Quantum Max Cut on a graph with 7 vertices and 15 edges

On 7 qubits, hᵢⱼ = (1 − SWAPᵢⱼ)/2 projects on a singlet. Bound the top eigenvalue λ of Σ hᵢⱼ over the 15 edges 1–2, 1–4, 1–5, 2–3, 2–4, 2–6, 2–7, 3–4, 3–5, 4–5, 4–6, 4–7, 5–6, 5–7, 6–7.

Bounds are rounded outwards (lower ones down, upper ones up). Percentages come from the printed bounds, and the share of λ that the matching achieves is rounded down.

Any state's score bounds λ from below. A maximum cut, {1,3,6,7} | {2,4,5}, misses 2–4, 4–5, 6–7, and scores 12/2 as a product state. Singlets on the matching 2–7, 3–5, 4–6 leave 1/4 on the other edges, and score 3 + 12/4 = 6.

From above, a star of d edges has Σh ≤ (d+1)/2, so the positive parts of 2⟨h⟩ − 1 form a fractional matching. Its dual, yᵢ + yⱼ ≥ 1 with y = 1/2 on every vertex, gives λ ≤ (15 + 3.5)/2 = 9.25.

Squares of Hermitian operators are nonnegative, and expand by h² = h and {hᵢⱼ, hᵢₖ} = (hᵢⱼ + hᵢₖ − hⱼₖ)/2. Images are under the 8 symmetries generated by (1 3), (6 7) and (2 5).
  (2 − (h₁₂ + h₁₄ + h₁₅))² = 4 − 2(h₁₂ + h₁₄ + h₁₅) − 0.5(h₂₄ + h₂₅ + h₄₅), weight 3, 2 images
  (5 − 2(h₁₂ + h₂₃ + h₂₄ + h₂₆ + h₂₇))² = 25 − 8(h₁₂ + h₂₃ + h₂₄ + h₂₆ + h₂₇) − 2(h₁₃ + h₁₄ + h₁₆ + h₁₇ + h₃₄ + h₃₆ + h₃₇ + h₄₆ + h₄₇ + h₆₇), weight 3, 2 images
  (5 − 2(h₁₄ + h₂₄ + h₃₄ + h₄₅ + h₄₆ + h₄₇))² ≤ 25 − 6(h₁₄ + h₂₄ + h₃₄ + h₄₅ + h₄₆ + h₄₇) − 2(h₁₂ + h₁₅ + h₂₃ + h₂₆ + h₂₇ + h₃₅ + h₅₆ + h₅₇ + h₆₇) (non-edges dropped), weight 3
  (3 − 2(h₂₆ + h₂₇ + h₆₇))² = 9 − 6(h₂₆ + h₂₇ + h₆₇), weight 1, 2 images
  (3 − 2(h₄₆ + h₄₇ + h₆₇))² = 9 − 6(h₄₆ + h₄₇ + h₆₇), weight 1
The weighted sum is ≥ 0, with constant 2×3×4 + 2×3×25 + 3×25 + 2×9 + 9 = 276. Dropping non-edges, each coefficient of −h should reach 36:
  1–2, 1–5, 2–3, 3–5: 2×3×2 + 3×8 = 36
  1–4, 3–4: 3×3×2 + 3×6 = 36
  2–4, 4–5: 2×3×0.5 + 3×8 + 3×6 = 45
  2–6, 2–7, 5–6, 5–7: 3×8 + 3×2 + 6 = 36
  4–6, 4–7: 2×3×2 + 3×6 + 6 = 36
  6–7: 3×3×2 + 3×6 = 36
So λ ≤ 276/36 < 7.6667.

Diagonalization certifies 7.49999 ≤ λ ≤ 7.50001. Measured from the lower end, the stars are 23% off and these squares 2.2%. At level k of a hierarchy, a semidefinite program finds the best sum of squares of degree-k polynomials in Paulis or swaps:
  Pauli level 1 (9 moments): λ ≤ 10.5001, 40% off
  swap level 1 (36 moments): λ ≤ 7.50001, <0.001% off
  Pauli level 2 (36 moments): λ ≤ 7.50001, <0.001% off
  swap level 2 (59 moments, 0.2 s): λ ≤ 7.50001, <0.001% off

Total spin 7/2 scores 0. For each lower total spin S, the top eigenvalue, and its bound from swap level 1 with ⟨hS²⟩ = S(S+1)⟨h⟩ imposed:
  S = 5/2, irrep [6,1], dimension 7 − 1 = 6: 3.5; bound 3.501
  S = 3/2, irrep [5,2], dimension 21 − 7 = 14: 6; bound 6.001
  S = 1/2, irrep [4,3], dimension 35 − 21 = 14: 7.5; bound 7.501
Only S = 1/2 has a bound reaching λ.

By the printed squares alone, the matching achieves 6/7.6667 ≥ 78.2% of λ.